The transverse-field Ising model on a centred wheel with 6 spokes, at Γ = 0.5

With Pauli matrices on 7 sites, H = C − Γ Σ Xᵢ and C = Σ J ZᵢZⱼ over 12 bonds:
J = 1 on 1–2, 1–6, 1–7, 2–3, 2–7, 3–4, 3–7, 4–5, 4–7, 5–6, 5–7, 6–7
Bound the lowest energy E₀.

Bounds are rounded outwards (lower ones down, upper ones up), and the values g(b) are rounded down before they are summed. Errors come from the printed bounds.

C is least, −6, in 4 configurations, such as {1,3,5} down, which frustrates 2–7, 4–7, 6–7. So −6 − 7×0.5 = −9.5 ≤ E₀ ≤ −6. Give each site half of its bonds' energy, of size at most ½Σ|J|. Xᵢ anticommutes with that, so E₀ ≥ −6×√(0.5² + 1.5²) − √(0.5² + 3²) ≥ −12.529. That ignores frustration. Sharing out only 0.15C, and bounding the rest by C's minimum, E₀ ≥ −0.85×6 − 6×√(0.5² + 0.225²) − √(0.5² + 0.45²) ≥ −9.063.

No off-diagonal element is positive, so E₀ ≥ min Hψ/ψ over configurations, for any ψ > 0 (Barta). Take ψ = r^(C/2) with r = 0.64. If flipping site i raises C by 2bᵢ, then Hψ/ψ = Σ g(bᵢ) with g(b) = −b/2 − 0.5×0.64ᵇ, which is at least −3.035 at b = 6, −2.084 at 4, −1.632 at 3, −1.205 at 2, −0.82 at 1, −0.5 at 0, −0.282 at −1, −0.221 at −2, −0.408 at −3, −0.981 at −4, −4.276 at −6. The worst configuration at each value of C:
C | configurations | down spins of the worst | Hψ/ψ
−6 | 4 | {1,3,5} | 3g(3) + 3g(1) + g(0) ≥ −7.856
−4 | 18 | {1,2,3,5} | g(3) + g(2) + 4g(1) + g(−1) ≥ −6.399
−2 | 36 | {1…5} | g(4) + 3g(1) + 3g(−1) ≥ −5.39
0 | 32 | {1,3} | 2g(3) + g(1) + 2g(−1) + g(−2) + g(−3) ≥ −5.277
2 | 12 | {1,2,3} | 2g(1) + g(0) + 3g(−1) + g(−3) ≥ −3.394
4 | 12 | {1,2} | 2g(1) + 2g(−1) + g(−2) + 2g(−3) ≥ −3.241
6 | 12 | {1} | g(3) + 2g(−1) + 3g(−3) + g(−4) ≥ −4.401
12 | 2 | {} | 6g(−3) + g(−6) ≥ −6.724
So Barta's bound is E₀ ≥ −7.856.

The eigenvector certifies −6.98049 ≤ E₀ ≤ −6.98048. It has mean X ≈ 0.42, and weight ≈ 0.83 on the 4 minima of C. Optimized Barta and Rayleigh bounds, with sizes counted after symmetry, and errors from that upper end relative to the 0.98048 that it gains below −6:
  log ψ ∝ C (1 parameter): −7.825 (86%) and −6.747 (24%)
  a weight per bond (2 parameters): −7.411 (44%) and −6.824 (16%)
  + ZᵢZⱼ at distance 2 (4 parameters): −7.029 (4.9%) and −6.963 (1.8%)
  + any function of each bᵢ (9 parameters): −6.991 (1.1%) and −6.9751 (0.55%)
Minimizing ⟨H⟩ subject only to ⟨O†O⟩ ≥ 0 needs no enumeration. It gives −7.460 (49%; 14 moments) with O spanned by 1 and single Paulis, −7.266 (29%; 24 moments) with bond ZZ too and −6.9905 (1.0%; 104 moments, 0.1 s) with all bond strings.

The two simple lower bounds at other fields, each retuned, with wC shared out among the sites and the rest bounded by C's minimum:
Γ | w | anticommutation ≥ | r | Barta ≥ | E₀ ≤
0.25 | 0.1 | −7.54 | 0.55 | −6.79 | −6.37
1 | 0.3 | −12.13 | 0.728 | −10.35 | −9.05
3 | 0.95 | −24.37 | 0.8671 | −22.68 | −21.82
10 | 1 | −71.12 | 0.9533 | −70.59 | −70.27